Local energies of the Kitaev chain in a field

Each cell n ∈ ℤ has two spins ½, with Pauli matrices (Xₙ, Yₙ, Zₙ) and (X′ₙ, Y′ₙ, Z′ₙ), and

H = Σₙ [−ZₙZ′ₙ − 2 Y′ₙYₙ₊₁ − 0.25 (Xₙ + X′ₙ)].

Bound the ground-state energy per cell, e, by Barta's inequality with Jastrow functions.

Bounds are rounded outwards (lower ones down, upper ones up). Gaps come from the printed bounds.

No pattern of turns by π about z, repeating every one or two cells, makes all off-diagonal elements negative. So replace each by minus its size, which gives an energy e′ ≤ e. The gaps below include e − e′. The ground state is then nonnegative, so for any ψ > 0, e′ is an average of the local energy Hψ/ψ per cell over configurations, and at least its minimum. A pattern lists the sites in the order 1, 1′, 2, … and repeats.

For ψ = 1 the local energy is −3.5 on ↑↑, −1.5 on ↑↓, −2.5 on ↑↑↑↓ and −17/6 on ↑↑↑↑↑↓, and a search of all patterns finds nothing lower than −3.5.

For ψ = Πₙ u^((1/2) ZₙZ′ₙ), lowering Z′ₙ and lowering Zₙ₊₁ multiplies ψ by u^(−Zₙ − Z′ₙ₊₁); lowering Z′ₙ and raising Zₙ₊₁, by u^(−Zₙ + Z′ₙ₊₁); lowering Zₙ, by u^(−Z′ₙ); lowering Z′ₙ, by u^(−Zₙ) (with the values before the move).

pattern | local energy | at u = 5/4
↑↑ | −1 − 2u⁻² − 0.5u⁻¹ | −2.6800
↑↓ | 1 − 0.5u − 2u² | −2.7500
↑↑↑↓ | −2 − 0.25(u⁻¹ + u) | −2.5125
↑↑↑↑↑↓ | −5/3 − (2/3)u⁻² − (1/3)u⁻¹ − (1/6)u | −2.5683
↑↑↑↓↑↓ | −1 − (1/6)u⁻¹ − (1/3)u − (2/3)u² | −2.5917

Each piece of the local energy depends on at most four consecutive spins, so a configuration is a path through overlapping words, and the lowest is a cycle. The table shows a few, including the lowest from a search of them all, the pattern ↑↓, so e ≥ −2.75.

A matrix-product state of bond dimension 32 gives e ≤ −2.1924. Each row below optimizes one factor for every product of z components of its type and of even degree. Distances count places in the order above. The factors printed above were simplified, so a row of the same type can do better. A gap is the distance to −2.1924 as a fraction of |e| ≈ 2.1924.

products | factors | e ≥ | gap | some lowest patterns | time
pairs, distance ≤ 1 | 2 | −2.702 | 23% | ↑↑, ↑↓, ↓↑ | 0.01 s
pairs, distance ≤ 2 | 4 | −2.702 | 23% | ↑↑, ↑↓, ↓↑ | 0.01 s
pairs, distance ≤ 3 | 6 | −2.702 | 23% | ↑↑, ↑↓, ↓↑ | 0.01 s
pairs, distance ≤ 4 | 8 | −2.702 | 23% | ↑↑, ↑↓, ↓↑ | 0.01 s
pairs, distance ≤ 5 | 10 | −2.702 | 23% | ↑↑, ↑↓, ↓↑ | 0.04 s
pairs, distance ≤ 6 | 12 | −2.702 | 23% | ↑↑, ↑↓, ↓↑ | 0.2 s
degree ≤ 4, distance ≤ 3 | 8 | −2.628 | 20% | ↑↑, ↑↑↑↓, ↑↑↓↓ | 0.02 s
degree ≤ 4, distance ≤ 4 | 16 | −2.628 | 20% | ↑↑, ↑↑↑↓, ↑↑↓↓ | 0.03 s

So local energies and that state give −2.628 ≤ e ≤ −2.1924. The lower bound comes from the optimized factors of the row “degree ≤ 4, distance ≤ 3”, by a separate certificate that is not printed. For comparison, locally translation-invariant density matrices on seven spins give e ≥ −2.1992 (0.2 s), a gap of 0.0068, which is 64 times narrower than the 0.4356 of local energies. Altogether, with those density matrices, −2.1992 ≤ e ≤ −2.1924.